The C1–C2 π bond order in the pentadienyl cation from density matrices under an energy cap

The pentadienyl cation, C₅H₇⁺, is the planar all-trans zigzag CH₂–CH–CH–CH–CH₂, numbered 1 to 5 in that order. Its chain bonds lie in the yz plane at ±30° to +y, with the even atoms towards +z, and all its angles are 120°. Its bonds, and their symmetric copies, are C1–C2 = 1.37, C2–C3 = 1.42 and C–H = 1.09 Å. Ĥ is the Coulomb Hamiltonian of 4 π electrons (32 more are frozen) in 5 orbitals: π₁² π₂² of Hartree–Fock (RHF) in cc-pVDZ, and the 3 virtual π combinations closest to the STO-3G space. Its rounded integrals define a finite-basis problem, not the continuum one. Energies are in mEh, with totals counted from E(RHF) = −193.129 Eh. The Fock levels are π₁ −658 (28% on C3), π₂ −553 (28% each on C2 and C4), π₃ −128 (42% on C3), π₄ 69 (28% each on C1 and C5) and π₅ 182 (30% on C3). Percentages are uncertified weights of orbitals on atoms and, below, of vectors in excitations i → a of the RHF determinant (only the largest are listed).

ψ is the lowest of 28 ¹A₁ states (in C₂v), and A is the C1–C2 π bond order, ½(u†v + v†u) summed over spin, for their atomic p_x orbitals u and v, averaged over its C₂v images. Operators are projected on these states. Atomic orbitals are the valence STO-3G functions, projected on the active orbitals and Löwdin-orthogonalized. Enclose ⟨A⟩ in ψ by semidefinite programs over the 106 elements of the one- and two-electron density matrices, given the electron number N, the spin S and an upper bound U on the energy. Bounds are rounded outwards. Widths are taken from the printed bounds; other table entries, intermediate steps and diagnostics use unrounded values.

The one-electron matrix of A has the rounded eigenvalues −0.25 (×2), 0, 0.25 (×2). Filling the unrounded ones from either end with 2 pairs gives A₋ = −1 ≤ A ≤ A₊ = 1. Shell by shell, RHF gives 2×0.1612 (π₁) + 2×0.2481 (π₂) ≈ 0.819. Every state has ⟨O†O⟩ ≥ 0 for O ~ aa (D), a†a† (Q) and a†a (G), and ⟨O†O + OO†⟩ ≥ 0 for aaa (T1) and a†aa (T2). For O ~ a†a that keep its spin and spatial symmetry, the eigenstate ψ also obeys 4 Brillouin equations ⟨[Ĥ, O]⟩ = 0 (B) and, being the lowest, stability, ⟨[O†, [Ĥ, O]]⟩ ≥ 0 (St). So ⟨A⟩ lies between the extremes of A over all density matrices that pass these tests and have ⟨Ĥ⟩ ≤ U; no gap is needed. With U = −45.15, from full CI, verified dual solutions give these intervals, whose widths are in units of 0.0391, the distance from RHF's 0.8186 to the uncertified true 0.7795:
conditions | largest block | seconds | energy ≥ | ⟨A⟩ | width
D and occupations ≤ 2 | 9 | 0.22 | −506 | [−0.04, A₊] | 27
DQ | 9 | 0.21 | −71 | [0.36, 0.86] | 13
DQG | 13 | 0.37 | −48.8 | [0.723, 0.813] | 2.3
DQG + B | 13 | 0.35 | −48.8 | [0.736, 0.797] | 1.6
DQG + T1 + T2 | 63 | 2.0 | −45.161 | [0.7771, 0.7817] | 0.12
DQG + T1 + T2 + B | 63 | 1.9 | −45.161 | [0.7779, 0.7809] | 0.077

B removes 32% of the DQG width. It cannot raise the energy bound, since the relaxed set is closed under orbital rotations. T1 and T2 take the distance from that bound to U from 3.65 to 0.011, for which a square-root law predicts a width of 0.09×√(0.011/3.65) ≈ 0.0049; it is 0.0046. Keeping occupations between 0 and 2, DQG + B gives [0.58, 0.82] without D, [0.725, 0.799] without Q and [0.37, 0.82] without G.

On states of this N and S, with the squares O†O sorted by O's spin, the DQG certificates read, with rounded multipliers, A − 0.723 ⪰ 0.00678(U − Ĥ) + squares, whose mean in ψ includes 31% from singlet D, 31% from singlet G and 16% from triplet G; and 0.813 − A ⪰ 0.00551(U − Ĥ) + squares, whose mean in ψ includes 26% from singlet D, 26% from singlet G and 25% from triplet G. DQG's extreme one-electron density matrices (uncertified) differ most in:
element | of A | at the minimum | in ψ | at the maximum
π₁–π₃ | 0.137 | −0.106 | 0.006 | 0.097
π₂ | 0.248 | 1.871 | 1.928 | 1.944
π₃ | 0.002 | 0.101 | 0.055 | 0.047
π₂–π₄ | 0.031 | 0.091 | 0.055 | 0.045
The minimum has |⟨[Ĥ, O]⟩| = 78 for the rotation of π₁ into π₃, and a violated doublet T2 condition, led by a†(π₂) a(π₁) a(π₃). The maximum has |⟨[Ĥ, O]⟩| = 88 for the rotation of π₁ into π₃, and a violated doublet T2 condition, led by a†(π₂) a(π₁) a(π₃).

Looser caps give these intervals, beside the extremes over genuine states under the same cap:
cap U | all ¹A₁ states (uncertified) | DQG | DQG + B | DQG + B + St
none | – | [A₋, A₊] | [−0.85, 0.84] | [−0.08, 0.84]
0 (RHF) | [0.59, 0.90] | [0.56, 0.91] | [0.60, 0.84] | [0.60, 0.83]
−43.8 (CISD) | [0.753, 0.804] | [0.71, 0.82] | [0.730, 0.801] | [0.730, 0.801]
−45.15 (full CI) | [0.7778, 0.7811] | [0.723, 0.813] | [0.736, 0.797] | [0.736, 0.797]

Under the RHF cap, DQG + B gives a narrower interval than perfect knowledge of which density matrices belong to states would. With no cap, B and St leave 46% of DQG's interval, and B alone 84%. The RHF value, 0.81857, is first excluded by DQG, and DQG + T1 + T2 + B proves that correlation in this space lowers ⟨A⟩ by 0.0376 to 0.0407.